Local-energy lower bounds in the M = 0⁺ sector of charges −1, −1, +1 with masses 3, 1, 6 in a plane

Particles 1, 2 and 3 have charges −1, −1, +1 and masses 3, 1, 6, and move in a continuous plane, with 1/r potentials. With ħ = 1,
H = p₁²/6 + p₂²/2 + p₃²/12 − 1/r₁ − 1/r₂ + 1/r₁₂,
where r₁ and r₂ are measured from particle 3 and p₃ = −p₁ − p₂.
The M = 0⁺ sector has angular momentum 0 and even parity under reflection. Its continuum starts at E∞ = −4, the 1s energy of the pair (1, 3), whose reduced mass is 2. Bound the bottom E₁ of its spectrum from below without knowing any higher level, with gaps relative to |E∞|.

Bounds are rounded outwards (lower ones down, upper ones up). Gaps come from the printed numbers, as does the final percentage, which is rounded up.

Barta's inequality. Take φ = exp(−S), which needn't be normalizable. Writing ψ = φf gives ⟨H⟩ = ∫ |φ|² Σᵢ|∇ᵢf|²/(2mᵢ) + ⟨Hφ/φ⟩, so E₁ is at least the infimum of the local energy Hφ/φ = V + Σᵢ(ΔᵢS − |∇ᵢS|²)/(2mᵢ). The poles of the potential V cancel if S's slope in each distance is exactly that pair's reduced mass times its attraction, divided by ½ (in a plane), here 2 × 1/0.5, (6/7) × 1/0.5 and −0.75 × 1/0.5. That gives S₀ = 4r₁ + (12/7)r₂ − 1.5r₁₂ and, with θᵢ the angle at particle i,
Hφ/φ = −101/14 + 2 cos θ₁ + (18/7) cos θ₂ − (8/7) cos θ₃.
This is least on a straight line, since a stationary triangle would need all three cosines' coefficients to share a strict sign. With particle 1, 2 or 3 in the middle it is −109/14, −125/14 or −1.5, so E₁ ≥ −125/14. Dropping the repulsion and p₃² gives −8, which is better. From above, 126 Hylleraas terms reach only −3.999964, so the bound is E₁ ≤ E∞ ≤ −4.00000.

Cubic corrections. Take S = S₀ + P/(ℓ² + r₁² + r₂²) with ℓ = 1, where the cubic P leaves those slopes unchanged wherever two particles meet. Hφ/φ is concave in P, so the best P solves a convex problem. Its terms were dropped one at a time, always the one least missed on a sample of triangles. The table admits them in the reverse order, and gives the best bound so far:
term added | E₁ ≥ | gap/|E∞|
r₁₂² | −125/14 | 1.2
r₂(r₁² − r₁₂²) | −125/14 | 1.2
r₁³ | −8.16 | 1.0
r₂³ | −6.47 | 0.62
r₁(r₂² − r₁₂²) | −5.93 | 0.48
r₁₂³ | −5.71 | 0.43
[r₁r₂(r₁ + r₂ − r₁₂) + r₁₂(r₁² + r₂²)/2] | −5.43 | 0.36
r₂² | −5.34 | 0.34
r₁² | −5.32 | 0.33
r₁₂(r₁² − r₂²) | −5.31 | 0.33
With all the terms, ℓ = 0.08 gives −6.61, ℓ = 0.2 gives −6.01 and ℓ = 0.4 gives −5.55.

Certificates. Clearing denominators turns Hφ/φ − E into a polynomial of degree 11, and its Bernstein coefficients are checked to be nonnegative on boxes of size and shape that cover all triangles, however large. With P's coefficients rounded, which can cost a little,
P = 1.2r₁₂² − 1.9r₁³ − 0.94r₂³ − 0.94r₂(r₁² − r₁₂²) proves E₁ ≥ −6.55;
P = 1.3r₁₂² − 0.77r₁³ − 0.8r₂³ − 0.3r₁(r₂² − r₁₂²) − 0.35r₂(r₁² − r₁₂²) proves E₁ ≥ −5.98;
P = 0.318r₂² + 1.26r₁₂² − 2.04r₁³ − 1.68r₂³ − 1.09r₁₂³ − 1.52r₁(r₂² − r₁₂²) − 1.62r₂(r₁² − r₁₂²) + 1.8[r₁r₂(r₁ + r₂ − r₁₂) + r₁₂(r₁² + r₂²)/2] proves E₁ ≥ −5.35. On a few triangles, the local energy of S₀ compares as follows with that for the last P, whose three parts use the unrounded slopes:
r₁, r₂, r₁₂ | Hφ/φ for S₀ | S's three slopes | V | terms linear in S | quadratic term | Hφ/φ
0.3, 0.6, 0.6 | −4.8 | 3.74, 1.14, −0.0314 | −3.3 | 3.4 | −4.4 | −4.3
0.3, 0.6, 0.9 | −1.5 | 3.91, 1.37, 0.0660 | −3.9 | 3.5 | −4.2 | −4.6
0.3, 1.5, 1.2 | −7.8 | 3.91, −0.0679, 0.457 | −3.2 | 3.2 | −3.3 | −3.3
0.3, 1.5, 1.8 | −1.5 | 4.13, 0.180, 0.185 | −3.444 | 3.067 | −4.479 | −4.856
0.6, 0.3, 0.3 | −8.9 | 2.86, 1.69, −0.547 | −1.7 | 3.9 | −5.1 | −2.9
0.6, 0.9, 1.2 | −3.3 | 3.32, 0.788, 0.382 | −1.9 | 0.6 | −3.7 | −5.0
1.5, 0.6, 1.2 | −6.9 | 1.74, 1.79, 0.397 | −1.50 | 2.04 | −3.06 | −2.52
1.8, 2.4, 3 | −4.0 | 2.89, 0.398, 0.320 | −0.6389 | −0.1753 | −2.5373 | −3.3515

What holds the cubic bound down at ℓ = 1. The dual optimum (uncertified) is a distribution over the triangles where Hφ/φ is least. Each row merges nearby triangles and shows the heaviest:
weight | r₁, r₂, r₁₂
43% | 0.45, 0.88, 1.22
19% | 0.172, 0.172, ≈ 0 (flat)
17% | ≈ 0, 0.652, 0.652 (flat)
11% | infinitely large, as 1.00 : 1.00 : ≈ 0 (flat)
5% | infinitely large, as 1.00 : ≈ 0 : 1.00 (flat)
3% | 0.479, ≈ 0, 0.479 (flat)
2% | all others

Higher degrees. Take S = S₀ + P/(ℓ² + r₁² + r₂²)ⁿ, with P of degree 2n + 1 and ℓ from a coarse scan:
n | coefficients | ℓ | E₁ ≥ | gap/|E∞| | seconds
1 | 10 | 1 | −5.31 | 0.33 | 0.7
2 | 40 | 0.4 | −4.0917 | 0.023 | 6
3 | 98 | 0.6 | −4.00811 | 0.0020 | 40
So −4.00811 ≤ E₁ ≤ −4.00000. That doesn't decide whether particle 2 binds, but any binding is under 0.21% of |E∞|.